Temple and Schur bounds for Mn₄ as a triangle with a dangling site

All 4 sites are Mn³⁺ (s = 2). H = Σ J Sᵢ·Sⱼ over 4 bonds (model values, cm⁻¹):
J = 4 on 1–2, 2–3
J = −4 on 3–4
J = 3 on 1–3
Bound E(S), the lowest energy of total spin S, and find the ground state's spin.

Bounds are rounded outwards (lower ones down, upper ones up), and the squared elements w and the terms of Schur's sum are rounded up. Errors and differences come from the printed numbers.

With S(…) summing spins, H is H₀ = 3 S₁·S₃ + 4 S(1,3)·S₂ plus V = −4 S₃·S₄. If S(1,3) and S(1,2,3) have spins a and b, H₀ has Kambe's levels ε = −0.5 a(a+1) + 2 b(b+1) − 30. Also −4 S₃·S₄ ≥ −4×2×2 = −16.

By Weyl, a sector's nth level is at least its nth ε − 16; ρ is this bound for n = 2. Its first Kambe state has ⟨H⟩ = η ≥ E, where each bond of V adds J × projection factors × the dot product of the groups it joins. V's squared elements w to other states follow from 6j symbols, and only nonzero ones are listed. Temple gives E ≥ η − Σw/(ρ − η) if η < ρ. The Schur complement gives E ≥ L if L < ρ and Σ w/(ε − 16 − L) ≤ η − L.

S = 4, 15 multiplets: (a, b) = (4, 2) at ε = −28, (3, 2) at −24, (2, 2) at −21, (1, 2) at −19, …
  η = −28 − 4×(5/6)×4 = −124/3, between −41.334 and −41.333, and ρ = −40.
  To (3, 2) at −24: w = 4²×4/7 < 9.143
  To (4, 3) at −16: w = 4²×125/63 < 31.75
  To (3, 3) at −12: w = 4²×5/147 < 0.5443
  Temple: E ≥ −41.334 − 41.4373/1.333 ≥ −72.42, worse than Weyl's −44.
  Schur: L = −45.42 works, as 9.143/5.42 + 31.75/13.42 + 0.5443/17.42 ≤ 1.687 + 2.366 + 0.032 = 4.085 ≤ 4.086. Weyl's −44 is better.

S = 3, 17 multiplets: (a, b) = (3, 1) at ε = −32, (2, 1) at −29, (4, 2) at −28, (1, 1) at −27, …
  η = −32 − 4×2 = −40, and ρ = −45.
  To (2, 1) at −29: w = 4²×8/5 = 25.6
  To (4, 2) at −28: w = 4²×108/35 < 49.38
  To (3, 2) at −24: w = 4²×12/5 = 38.4
  To (2, 2) at −21: w = 4²×48/175 < 4.389
  Temple fails, as η ≥ ρ.
  Schur: L = −52.54 works, as 25.6/7.54 + 49.38/8.54 + 38.4/12.54 + 4.389/15.54 ≤ 3.396 + 5.783 + 3.063 + 0.283 = 12.525 ≤ 12.54. Weyl's −48 is better.

S = 2, 16 multiplets: (a, b) = (2, 0) at ε = −33, (3, 1) at −32, (2, 1) at −29, (4, 2) at −28, …
  η = −33 + 0 = −33, and ρ = −48.
  To (3, 1) at −32: w = 4²×24/5 = 76.8
  To (2, 1) at −29: w = 4²×3 = 48
  To (1, 1) at −27: w = 4²×21/5 = 67.2
  Temple fails, as η ≥ ρ.
  Schur: L = −54.83 works, as 76.8/6.83 + 48/9.83 + 67.2/11.83 ≤ 11.245 + 4.884 + 5.681 = 21.81 ≤ 21.83. Weyl's −49 is better.

S = 1, 12 multiplets: (a, b) = (3, 1) at ε = −32, (2, 1) at −29, (4, 2) at −28, (1, 1) at −27, …
  η = −32 − 4×(−3) = −20, and ρ = −45.
  To (2, 1) at −29: w = 4²×18/5 = 57.6
  To (4, 2) at −28: w = 4²×81/70 < 18.52
  To (3, 2) at −24: w = 4²×9/10 = 14.4
  To (2, 2) at −21: w = 4²×18/175 < 1.646
  Temple fails, as η ≥ ρ.
  Schur: L = −47.77 works, as 57.6/2.77 + 18.52/3.77 + 14.4/7.77 + 1.646/10.77 ≤ 20.795 + 4.913 + 1.854 + 0.153 = 27.715 ≤ 27.77.

Diagonalization certifies −43.05010 ≤ E(4) ≤ −43.05009. Errors from that upper end, relative to η − E ≈ −41.333 + 43.05009 = 1.71709, with Schur and Ritz keeping the lowest Kambe states exactly:
  Weyl: ≥ −44 (55%)
  Temple: ≥ −72.42 (1710%)
  1 state: ≥ −45.42 (138%), ≤ −41.333 (100%)
  2 states: ≥ −44.05 (58%), ≤ −42.22 (48%)
  3 states: ≥ −44.03 (57%), ≤ −42.38 (39%)
  5 states: ≥ −44.03 (57%), ≤ −42.41 (37%)
  9 states: ≥ −43.0585 (0.49%), ≤ −43.0407 (0.55%)
  14 states: ≥ −43.05010 (<0.01%), ≤ −43.05009 (<0.01%)
Second-order perturbation theory, −41.333 − 9.143/4 − 31.75/12 − 0.5443/16 ≈ −46.30, is too low by 189% of η − E.

For other spins Weyl gives E(0) ≥ −44 from (4, 2), E(5) ≥ −32 from (4, 3), E(6) ≥ −16 from (4, 4), and no less for the rest. Schur improves that to E(0) ≥ −40.64. That leaves S = 1, 2, 3 and 4 open. With every sector diagonalized, E(2) ≤ −46.469 and any other spin has E ≥ −46.195, so 2 is lowest, by at least 0.274 cm⁻¹.